The saturation field of the two-orbital Hubbard model on the ladder with unequal legs

Spin-½ electrons move on an infinite one-dimensional lattice with sites A and B in each cell. Each site i also has a second orbital, labelled i′. Each cell's bonds, with the far end's cell offset in brackets, are of three types:
  α (one leg): A–A(1), with t = 1, t′ = 0.5
  β (the other leg): B–B(1), with t = 0.3, t′ = 0.15
  γ (rungs): A–B, with t = 1, t′ = 0.5
Each site has three bonds.

  H = Σ_bonds [−t T_ij − t′ T_i′j′] + Σ_sites [U d_i + U₂ d_i′ + U′ n_i n_i′],

with T_ij = Σ_σ (c†_iσ c_jσ + h.c.), n_i = n_i↑ + n_i↓ and d_i = n_i↑ n_i↓. Here U = 4, U₂ = 4 and U′ = 4. There are n = 2 electrons per site, or 4 per cell. A field adds −ω times the total Sᶻ. What is the least ω = ω_c at which the state with all spins up is a ground state?

Bounds are rounded outwards (lower ones down, upper ones up), and Lanczos's values of Δ up. Percentages come from the printed bounds.

A lower bound on ω_c. The polarized state cannot hop, and is an eigenstate of H with energy 4 per site. If one flipped spin changes H by Δ, a dilute gas of them wins for ω < −Δ. Apply 3 S⁻_A − S⁻_B, summed over the cells R with phase exp(ikR) at k = π. Lanczos's recursion from this state has the diagonal elements 0, 4, ≈3.9839, ≈4.0374, ≈3.9079 and squared couplings 10.472, ≈8.1038, ≈5.8135, ≈6.3084. Numbers marked ≈ are rounded from exact fractions, which the later steps use. Two vectors give Δ = 2 − √(4 + 10.472) ≤ −1.8042, and further ones −2.1620, −2.2296 and −2.2454.
A larger basis has every configuration, up to translation, that H reaches in a few steps from a flip within one site. With 160 of them, the lowest Δ is about −0.860 at k = 0, −0.944 at π/6, −1.195 at π/3, −1.556 at π/2, −1.911 at 2π/3, −2.161 at 5π/6 and −2.250 at π. At k = π the proved bounds are:
steps | configurations | ω_c is at least
1 | 32 | 1.8096
2 | 64 | 2.1709
3 | 96 | 2.2353
4 | 128 | 2.2476
6 | 192 | 2.2506
9 | 288 | 2.2507
Going on to 384 configurations adds nothing at this precision.
The flip can also fall apart. A hole at k = π changes H by at most −6.5206, and a distant down electron at k = 0 by at most 5.4794, so ω_c ≥ 1.0412, which is no better.

An upper bound. Spread the terms of one cell of H − ωSᶻ − μ Σ (n_i + n_i′) over equivalent places in a cluster operator h, or in several (I, II, …). The whole is then a positive sum of symmetric copies of these, so if all spins up is lowest in each, it is an exact ground state. The table has the least ω for which this was proved, with each type of term's total shared equally and with the shares optimized. In equal sharing, each of several clusters counts once for every symmetric copy that it has per cell. Sites are named by position, so B1 is site B of cell 1.
row | sites | bonds | equal weights | optimized | excess over 2.2507 | seconds
(a) | A0 B0; A0 A1; B0 B1 | 1γ; 1α; 1β | 4.325 | 3.261 | 45% | 0.4
(b) | A0 B0 A1; A0 B0 B1 | 1α 1γ; 1β 1γ | 4.776 | 3.068 | 36% | 2
(c) | A0 B0 A1 B1 | 1α 1β 2γ | 2.994 | 2.994 | 33% | 17

Row (c), with sites numbered from 1 as listed, has bonds α 13, β 24, γ 12 34. At ω = 3 and μ = 5.846, take
  h = −T_13 − 0.5 T_1′3′ − 0.3 T_24 − 0.15 T_2′4′ − (T_12 + T_34)/2 − 0.5(T_1′2′ + T_3′4′)/2 + 4(d_1 + d_3)/2 + 4(d_1′ + d_3′)/2 + 4(d_2 + d_4)/2 + 4(d_2′ + d_4′)/2 + 4(n_1 n_1′ + n_3 n_3′)/2 + 4(n_2 n_2′ + n_4 n_4′)/2 − 5.846(n_1 + n_3)/2 − 5.846(n_1′ + n_3′)/2 − 5.846(n_2 + n_4)/2 − 5.846(n_2′ + n_4′)/2 − 3(Sᶻ_1 + Sᶻ_3)/2 − 3(Sᶻ_1′ + Sᶻ_3′)/2 − 3(Sᶻ_2 + Sᶻ_4)/2 − 3(Sᶻ_2′ + Sᶻ_4′)/2.
All spins up has −21.384. With Sᶻ lower by ½, 1, 3/2, … the lowest levels exceed that by about 0.41, 0.003, 0.76, 0.80, 2.04, 2.25, 3.51, 3.70, 5.01, 5.25, 6.54, 6.80, 8.26, 9.00, 10.91, 12.00. So ω_c ≤ 3. The table's 2.994 has a separate certificate, not shown, with less rounded coefficients.

Result: 2.2507 ≤ ω_c ≤ 2.994. So no larger complex can lie more than 0.7433 per flip below the best of the trial states. The upper bound comes from the separate certificate for row (c).